Band minimum with Rashba spin–orbit coupling, in a hexagonal lattice with plane group p6mm

A spin-½ particle in the infinite plane has H = p² + p₁σy − p₂σx + V, where p₁ and p₂ are the components of −i∇ along ∇x and across it (on the side of ∇y), and

V = 0.3 C₁ − 0.1 C₂ − 0.05 C₃
C₁ = cos x + cos y + cos(x − y)
C₂ = cos 2x + cos 2y + cos(2x − 2y)
C₃ = cos(3x − 2y) + cos(3x − y) + cos(2x − 3y) + cos(2x + y) + cos(x − 3y) + cos(x + 2y)

The coordinates are the phases bᵢ·r of the cell's reciprocal basis, so ∇² = ∂x² + ∂x∂y + ∂y², with energies in units of ħ²b₁²/2m. Reciprocal vectors G = (h, j) have integer entries, and |G|² = h² + hj + j². Bound its least energy E₁ over all Bloch vectors.

Bounds are rounded outwards (lower ones down, upper ones up), and squared distances are rounded up. Percentages come from the printed numbers.

Term by term V ≥ −(0.3×3 + 0.1×3 + 0.05×6) = −1.5, and subdividing the cell proves V ≥ v = −0.501. First bound E₀, the least energy of p² + V, whose eigenfunction is positive and so fully symmetric.

function | t = p² | mean square
f₁ = 1 | 0 | 1
f₂ = cos x + cos y + cos(x − y) | 1 | 3/2
f₃ = cos(2x − y) + cos(x − 2y) + cos(x + y) | 3 | 3/2
f₄ = cos 2x + cos 2y + cos(2x − 2y) | 4 | 3/2
f₅ = cos(3x − 2y) + cos(3x − y) + cos(2x − 3y) + cos(2x + y) + cos(x − 3y) + cos(x + 2y) | 7 | 3
f₆ = cos 3x + cos 3y + cos(3x − 3y) | 9 | 3/2
f₇ = cos(4x − 2y) + cos(2x − 4y) + cos(2x + 2y) | 12 | 3/2
f₈ = cos(4x − 3y) + cos(4x − y) + cos(3x − 4y) + cos(3x + y) + cos(x − 4y) + cos(x + 3y) | 13 | 3

C₁f₁ = f₂
C₂f₁ = f₄
C₃f₁ = f₅
Vf₁ = 0.3 f₂ − 0.1 f₄ − 0.05 f₅
C₁f₂ = (3/2) f₁ + f₂ + f₃ + (1/2) f₄
C₂f₂ = (1/2) f₂ + f₃ + (1/2) f₅ + (1/2) f₆
C₃f₂ = f₃ + f₄ + (1/2) f₅ + f₆ + f₇ + (1/2) f₈
Vf₂ = 0.45 f₁ + 0.25 f₂ + 0.15 f₃ + 0.1 f₄ − 0.075 f₅ − 0.1 f₆ − 0.05 f₇ − 0.025 f₈

Orthogonal to f₁ and f₂, p² + V ≥ t + v ≥ 3 − 0.501 = 2.499. So E = −0.107 is a lower bound if the Schur complement of p² + V − E on f₁ and f₂ is nonnegative. Each other function lowers that by at most the product of its couplings over t + v − E, which leaves [[a, b], [b, c]], with
a = 0.107 − 0.015/3.606 − 0.0075/6.606 ≥ 0.1017
c = 2.0355 − 0.03375/2.606 − 0.015/3.606 − 0.016875/6.606 − 0.015/8.606 − 0.00375/11.606 − 0.001875/12.606 ≥ 2.0136
|b| = |0.45 + 0.015/3.606 − 0.01125/6.606| ≤ 0.4525
As a > 0 and ac ≥ b², E₀ ≥ −0.107. From above, f₁ + u f₂ has energy (0.9 u + 1.875 u²)/(1 + 1.5 u²), and u = −0.22 gives E₀ ≤ −0.099. More functions give −0.1060 ≤ E₀ ≤ −0.1059.

Without V the least energy is min [p² − |p|] = −0.25, so E₁ ≥ −0.751. Multiplying the minimizing spinor plane wave by that eigenfunction gives E₁ ≤ E₀ − 0.25 ≤ −0.355. Completing squares, H = (p₁ + 0.5σy)² + (p₂ − 0.5σx)² − 0.5 + V. A gauge field, even a matrix one, can't bring the kinetic energy below that of the spinor's modulus, so this diamagnetic inequality gives E₁ ≥ E₀ − 0.5 ≥ −0.606. Or give a share s of p² to the spin terms and the rest to V, and add the two parts' least energies. These rows include the best of s = 0.1, 0.2, …, 0.9:

s | spin part ≥ | lattice part ≥ | E₁ ≥
0.6 | −0.417 | −0.182 | −0.599
0.8 | −0.313 | −0.236 | −0.549

V's symmetries, with the spin turned to match, and time reversal leave 1/12 of the zone, a triangle with corners Γ = (0, 0), M = (1/2, 0) and K = (1/3, 1/3). Keep 146 spinor waves, and use H ≥ p² − |p| − 0.501 on the rest, with |p| ≥ |G| − max |k|, in a Schur complement at energy 0.4, to get a lower matrix. Cut the domain into cells, and let μ be the lower matrix's least eigenvalue at k, which is at most the lowest band there. For any point c, μ − |k − c|² is concave in k, so its least value at the corners bounds the whole cell. With rounded entries, eight triangles give E₁ ≥ −0.445:

corners | μ there | c | squared distance to c | least difference
Γ, M, (1/6, 1/6) | −0.245, −0.403, −0.388 | (0.36, 0.07) | 0.160, 0.015, 0.029 | −0.418
(1/6, 1/6), (1/3, 1/12), (1/4, 1/4) | −0.388, −0.407, −0.429 | (1/4, 1/4) | 0.021, 0.021, 0 | −0.429
(1/4, 1/4), (1/3, 1/12), (1/3, 5/24) | −0.429, −0.407, −0.433 | (0.32, 0.21) | 0.004, 0.015, 0.001 | −0.434
(1/4, 1/4), (1/3, 5/24), K | −0.429, −0.433, −0.443 | (0.32, 0.32) | 0.015, 0.012, 0.001 | −0.445
(1/3, 1/12), (5/12, 1/6), (1/3, 5/24) | −0.407, −0.431, −0.433 | (0.36, 0.2) | 0.018, 0.003, 0.001 | −0.434
(1/3, 1/12), M, (5/12, 1/6) | −0.407, −0.403, −0.431 | (5/12, 1/6) | 0.021, 0.021, 0 | −0.431
(1/3, 5/24), (3/8, 1/4), K | −0.433, −0.440, −0.443 | (0.33, 0.31) | 0.011, 0.003, 0.001 | −0.444
(1/3, 5/24), (5/12, 1/6), (3/8, 1/4) | −0.433, −0.431, −0.440 | (3/8, 1/4) | 0.006, 0.006, 0 | −0.440

Ritz's value at K gives E₁ ≤ −0.442086. The slack is the distance to the best upper bound, as a share of E₀ − E₁ ≈ 0.336. Now bisect the worst cell repeatedly, each half keeping its parent's bound if that is better. Here the corner values and distances aren't rounded.

method | E₁ ≥ | slack | time
diamagnetic | −0.606 | 49% | –
sharing, s = 0.8 | −0.549 | 32% | –
one triangle | −0.457 | 4.4% | 22 ms
eight triangles | −0.44282 | 0.22% | 0.3 s
30 triangles | −0.442089 | 0.00089% | 1.2 s

So −0.442089 ≤ E₁ ≤ −0.442086. At Γ the band is at least −0.245, so the minimum isn't there. The spin terms gain between 1.34 and 1.35 times what they do without V. At other couplings:

spin–orbit terms times | E₀ − E₁ | without V | a near-best k
0.5 | [0.071, 0.072] | 0.063 | (0.15, 0.15)
1 | [0.336, 0.337] | 0.250 | (0.33, 0.33)
1.5 | [0.674, 0.675] | 0.563 | (0.16, 0.13)